Sums of squares for the gap of a 6-state chain with a matrix-product ground state

On an infinite chain with the states |0⟩, |1⟩, |2⟩, |3⟩, |4⟩, |5⟩, Ω has amplitudes ⋯A(s₁)A(s₂)⋯, where
A(0) = [[0,0,0], [0,0,0], [2,0,0]]
A(1) = [[0,0,1], [0,0,0], [0,0,0]]
A(2) = [[0,1,0], [0,0,2], [0,0,0]]
A(3) = [[0,0,0], [1,0,0], [0,2,0]]
A(4) = [[0,0,0], [0,1,0], [0,0,1]]
A(5) = [[0,0,0], [1,0,0], [0,1,0]]
In H = Σhᵢ, each h projects 2 adjacent sites on the kernel of their density matrix in Ω. Bound the bulk gap Δ.

All bounds are rounded outwards (lower ones down, upper ones up). The percentage width comes from the printed bounds, as does the percentage after “at least”, which is rounded down.

The entries of A(s₁)A(s₂) give the 2-site states that occur in Ω:
(1,1): 2|10⟩ + |23⟩ + |25⟩
(1,2): 2|13⟩ + |15⟩ + |24⟩
(1,3): |14⟩ + 2|22⟩
(2,1): 4|20⟩ + |43⟩ + |45⟩
(2,2): 4|23⟩ + 2|25⟩ + |32⟩ + |44⟩ + |52⟩
(2,3): 2|24⟩ + |31⟩ + 2|42⟩ + |51⟩
(3,1): 2|33⟩ + 2|35⟩ + 2|40⟩ + |53⟩ + |55⟩
(3,2): 2|02⟩ + 2|34⟩ + 2|43⟩ + |45⟩ + |54⟩
(3,3): 2|01⟩ + 4|32⟩ + |44⟩ + 2|52⟩
They span 9 of 36 dimensions. Products of length 2 span all 3×3 matrices and 3 sites have exactly 9 zero-energy states. So on any longer stretch those differ only by their end indices, and Ω is the infinite chain's only one. The range of h, split into the parts P that it does not mix, is the orthogonal complement, spanned by these orthogonal vectors (squared norms in brackets):
P₁: φ₁ = |00⟩ (1); φ₂ = |03⟩ (1); φ₃ = |04⟩ (1); φ₄ = |05⟩ (1); φ₅ = |11⟩ (1); φ₆ = |12⟩ (1); φ₇ = |21⟩ (1); φ₈ = |30⟩ (1); φ₉ = |41⟩ (1); φ₁₀ = |50⟩ (1)
P₂: φ₁₁ = |01⟩ − |32⟩ + |52⟩ (3); φ₁₂ = 2|01⟩ + |23⟩ − |25⟩ − 2|52⟩ (10); φ₁₃ = 2|01⟩ − 2|10⟩ − |23⟩ + 5|25⟩ + |32⟩ − 6|44⟩ − |52⟩ (72); φ₁₄ = 8|01⟩ − 5|10⟩ − 16|23⟩ + 26|25⟩ − 5|32⟩ + 30|44⟩ − 13|52⟩ (2115)
P₃: φ₁₅ = |02⟩ − |34⟩ (2); φ₁₆ = |43⟩ − |45⟩ − |54⟩ (3); φ₁₇ = |20⟩ − 4|45⟩ + 4|54⟩ (33); φ₁₈ = 33|02⟩ + 16|20⟩ + 33|34⟩ − 44|43⟩ − 20|45⟩ − 24|54⟩ (5346)
P₄: φ₁₉ = |31⟩ − |51⟩ (2); φ₂₀ = |15⟩ − |24⟩ + |42⟩ (3); φ₂₁ = |13⟩ − |15⟩ − |24⟩ + |31⟩ + |51⟩ (5); φ₂₂ = 6|13⟩ − 11|15⟩ − |24⟩ − 9|31⟩ + 10|42⟩ − 9|51⟩ (420)
P₅: φ₂₃ = 2|14⟩ − |22⟩ (5)
P₆: φ₂₄ = |33⟩ − |35⟩ (2); φ₂₅ = |53⟩ − |55⟩ (2); φ₂₆ = |40⟩ − |53⟩ − |55⟩ (3); φ₂₇ = 3|33⟩ + 3|35⟩ − 4|40⟩ − 2|53⟩ − 2|55⟩ (42)

The transfer map E(X) = ΣA(s)XA(s)ᵀ is [[0,1,1], [2,1,4], [4,5,1]] on X₁₁,X₂₂,X₃₃, [[0,2], [3,1]] on X₁₂,X₂₃ (likewise transposed) and 0 on X₁₃ (likewise transposed). From (x + 2)²x²(x − 3)²(x³ − 2x² − 25x − 20) = 0 its top eigenvalue is λ = 6.397, with left eigenvector L = diag(1, 1.139, 1.030) and right R = diag(1, 2.936, 3.461). The next in modulus is −3.50, so the correlation length is 1.66.

Upper bound. Superpose, with phases zˣ = e^(ikx), the states in which site x has B in place of A, where B(0) = 0, B(1) = e₁₂ + e₂₃, B(2) = 4e₂₂, B(3) = 0, B(4) = e₃₂, B(5) = 0 in matrix units eᵢⱼ. A term of H feels only the copies with B under it, and each φ with N ≠ 0 contributes (from unrounded λ, L and R, here and below):
φ | N = ⟨φ|BA + zAB⟩ | tr(N†LNR)/‖φ‖²
φ₆ | 2e₁₃ | 13.844
φ₇ | ze₁₃ | 3.4611
φ₉ | ze₂₃ | 3.9429
φ₁₁ | −2ze₃₂ | 4.0304
φ₁₂ | −4ze₃₂ | 4.8365
φ₁₃ | 12e₂₁ + (−6+2z)e₃₂ | 3.9577 − 1.0076 cos k
φ₁₄ | 30e₂₁ + (30−46z)e₃₂ | 4.7953 − 3.9446 cos k
φ₁₇ | −4e₃₁ | 0.49921
φ₁₈ | −64e₃₁ | 0.78888
φ₁₉ | ze₃₃ | 1.7818
φ₂₀ | e₁₁ + (−3+2z)e₂₂ + 2e₃₃ | 19.578 − 13.378 cos k
φ₂₁ | −3e₂₂ + 3ze₃₃ | 12.435
φ₂₂ | −5e₁₁ + (−3+20z)e₂₂ + (20−27z)e₃₃ | 12.896 − 10.119 cos k
φ₂₃ | (2−2z)e₁₂ − 6e₂₃ | 33.086 − 4.6973 cos k
The sum 119.93 − 33.147 cos k, over λ²tr(LR) = 323.60, is the energy per site: 0.2682 at k = 0. Copies 0,1,2,3 sites apart overlap by 1.25, 0.101, 0.261, 0.0557, and the Fourier sum of all overlaps is the squared norm per site, 2.248. So Δ ≤ 0.120. The single mode Σₓe^(ikx)(Oₓ − ⟨O⟩)Ω with O = |2⟩⟨4| and k = 0 gives 0.236. Optimizing B on 1, 2 sites (45, 270 parameters, 0.3 s) gives Δ ≤ 0.118, 0.0961 at k = 0.

Lower bounds. Let εₘ be the least nonzero level of m consecutive terms with open ends. Terms more than 1 apart commute, so their products are ≥ 0, and ‖h‖ ≤ 1. Squaring the block and adding its translates, as Knabe did, then gives Δ ≥ (mεₘ − 1)/(m − 1), which no length below makes positive. More flexibly, a semidefinite program makes Σᵢⱼhᵢhⱼ/(m − |i − j|) − γΣhᵢ/m + Y⊗1 − 1⊗Y ≥ 0 on the block, where Y acts on the excited states of m − 1 terms, within each class of strings that they connect. Over all translates Y cancels and only distant products are missing, so H² ≥ γH and Δ ≥ γ.
m | largest matrix | εₘ ≥ | unknowns in Y | γ | seconds
2 | 36 | 0.1332 | 51 | fails (≈ −0.46) | 0.1
3 | 182 | 0.1298 | 2397 | 0.0544 | 9.6

What mattered at m = 3. Each version of that inequality is limited by a worst block state (uncertified), whose products at distance 0, 1, … add up to about the best γ, in units of its energy. With Y = 0 it has 37, 52, 11% of its energy on successive terms, whereas Y forces equal shares.
version | % of its energy in the leading parts of h | products by distance | γ
Y = 0 | P₂: 23, P₅: 22, P₄: 21, P₁: 19, the rest: 15 | 1.000, −1.291, 0.051 | none
no products beyond distance 1 | P₁: 27, P₄: 19, P₃: 16, P₅: 14, the rest: 24 | 1.000, −1.215 | none
full | P₁: 23, P₄: 21, P₂: 20, P₃: 16, the rest: 20 | 1.0000, −1.0268, 0.0813 | 0.0544
The best trial state puts 33, 14, 5, 24, 23, 1% of its energy in P₁, P₂, P₃, P₄, P₅, P₆.

So 0.0544 ≤ Δ ≤ 0.0961, a width of 43% of the upper bound. The level ε₃ exceeds Δ by at least 35%. A ring of 5 sites has gap 0.0901 (uncertified).